The second P° level of three bosons on a centre of charge 10, by projecting the repulsion

Three identical spinless bosons of unit mass and charge −1 move around a fixed charge Z = 10. In the continuum and in atomic units, H = Σᵢ(pᵢ²/2 − 10/rᵢ) + Σᵢ<ⱼ 1/rᵢⱼ. The sector P° has L = 1 and odd parity, with multiplets at E₁ ≤ E₂ ≤ …. Enclose E₂.

Bounds and ranges are rounded outwards (lower ends down, upper ends up), with the blocks' levels rounded down. The shares kept and each step's gap come from the printed numbers.

Without repulsion the orbitals lie at −50/n², and P° begins with 1s²2p at −112.5; 1s²3p at −105.556; 1s²4p at −103.125. So E₂ ≥ −105.556. As Z → ∞ the second level becomes 1s²3p. The hydrogenic Slater integrals of 1s²3p, in units of Z, are F⁰ = 5/8 for 1s²; F⁰ = 1783/16384, G¹ = 891/65536 for 1s3p.

For a projector P on pair functions, Cauchy–Schwarz gives 1/r₁₂ ≥ P(P r₁₂ P)⁻¹P (Bazley). With a single function this replaces ⟨1/r₁₂⟩ by 1/⟨r₁₂⟩. At Z = 10 the three pairs of 1s²3p P° are:
pair | number | ⟨1/r₁₂⟩ | ⟨r₁₂⟩ | share kept
1s² S | 1 | F⁰ = 6.250 | 0.2188 | 73%
1s3p P° | 2 | F⁰ + G¹/3 = 1.134 | 1.258 | 70%
Summed over pairs, that keeps 6.16 of a repulsion of 8.52.

Let P cover all pairs from 1s, 2p–3p, so that a boson outside this set feels no repulsion. Lower all omitted orbitals of each l to the first of them, written for instance ≥4p (Fox). This comparison Hamiltonian splits into blocks. The inner block, with all three in the set, has eight states, starting at −103.862 and −99.215. The others have infinitely degenerate levels. Here are the lowest few, one for each symmetry of the core, which is named by its largest component:
1s² S + ≥4p: −95.404 − 50/16 ≥ −98.529
1s2p P° + ≥2s: −60.457 − 50/4 ≥ −72.957
No such block undercuts −99.215, so E₂ ≥ −99.215.

Next we add hydrogenic shells or compact orbitals r^(l+j) exp(−20r), j = 0, 1, …, whose one-boson levels are also replaced by lower bounds. Compact (1,1) means one s and one p in all. At each step E₂ lies above the lesser of the two block columns, and below full CI in the same orbitals, all verified in interval arithmetic. Gaps are relative to 8.134, the best CI energy's rise above −105.556, and times leave out the integrals and the other moves.
step | added | states | inner block's second level | lowest other block | CI | gap | seconds | other moves tried, and their gaps
1 | 1s, 2p–3p | 8 | −99.215 | S + ≥4p at −98.529 | −96.644 | 32% | 0.08 | –
2 | compact (1,1) | 27 | −98.169 | S + ≥4p at −97.499 | −96.743 | 18% | 0.03 | 4p: 25%
3 | 4p | 52 | −98.110 | S + ≥5p at −96.373 | −97.218 | 11% | 0.03 | compact (2,2,1): 12%
4 | compact (2,2,1) | 130 | −97.807 | S + ≥5p at −96.119 | −97.305 | 6.2% | 0.05 | 5p: 10%
5 | compact (3,3,2,1) | 325 | −97.689 | S + ≥5p at −96.047 | −97.348 | 4.2% | 0.2 | 5p: 5.5%; 3d: 6.1%
6 | compact (5,4,3,2) | 751 | −97.625 | S + ≥5p at −96.015 | −97.373 | 3.1% | 0.2 | 5p: 3.6%; 3d: 4.2%
7 | compact (7,6,5,4,3) | 2829 | −97.552 | S + ≥5p at −95.982 | −97.401 | 1.9% | 0.5 | 5p: 2.6%; 3d: 3.1%
8 | 5p | 3186 | −97.541 | S + ≥6p at −95.371 | −97.415 | 1.5% | 0.5 | 3d: 1.8%
9 | 6p | 3578 | −97.537 | S + ≥7p at −95.003 | −97.420 | 1.4% | 0.6 | 3d: 1.5%
10 | 7p | 4008 | −97.535 | S + ≥8p at −94.764 | −97.422 | 1.4% | 0.7 | 3d: 1.4%
Thus −97.535 ≤ E₂ ≤ −97.422, from step 10.

These diagnostics are uncertified, and use unrounded values. The last CI state's repulsion of 7.73 comes mainly from the pair symmetries below. The fourth column is the share that the projection misses in each step's own CI state. The last is how far the second inner level, whichever state that then is, falls if this symmetry's repulsion is dropped.
symmetry | pairs | repulsion | missed at steps 1–10 | fall
S | 1.00 | 5.94 | 26%, 6.5%, 6.5%, 3.2%, 2.3%, 1.8%, 1.3%, 1.2%, 1.2%, 1.2% | 6.02
P° | 2.00 | 1.79 | 32%, 20%, 8.6%, 3.9%, 1.9%, 1.3%, 0.72%, 0.68%, 0.67%, 0.66% | 2.00
In all 0.086 is missed, 86% of it in S pairs, against a last gap of 0.113. Traces aside, the CI state (in brackets, the inner block's) has 2.000 (2.000) s and 1.000 (1.000) p bosons, and in unscreened orbitals it includes 80% (82%) 1s²3p, 14% (12%) 1s²4p, 3.2% (3.0%) 1s²2p and 1.1% (0.88%) 1s²5p.

The P° continuum starts at the lowest S level of two bosons, which a separate calculation puts in [−93.91, −93.90]. So E₂ is bound by 3.51 to 3.64. Step 10's other eigenvalues put E₁ in [−101.904, −101.794]. With the inner block's next level in place of its second, the lower bound on E₃ first clears −97.422 at step 3, with −96.490, and reaches −95.994 at step 10, which proves E₃ − E₂ ≥ 1.428.

Beyond first order, Δ = E₂ + (19/18)Z² − 0.85172Z lies in [−0.497, −0.383]. Projection and CI at other charges give:
Z = 6 (1s, 2p–6p + 25 compact): E₂ in [−33.333, −33.280], Δ in [−0.444, −0.390]
Z = 18 (1s, 2p–6p, 3d + 25 compact): E₂ in [−327.259, −327.041], Δ in [−0.590, −0.371]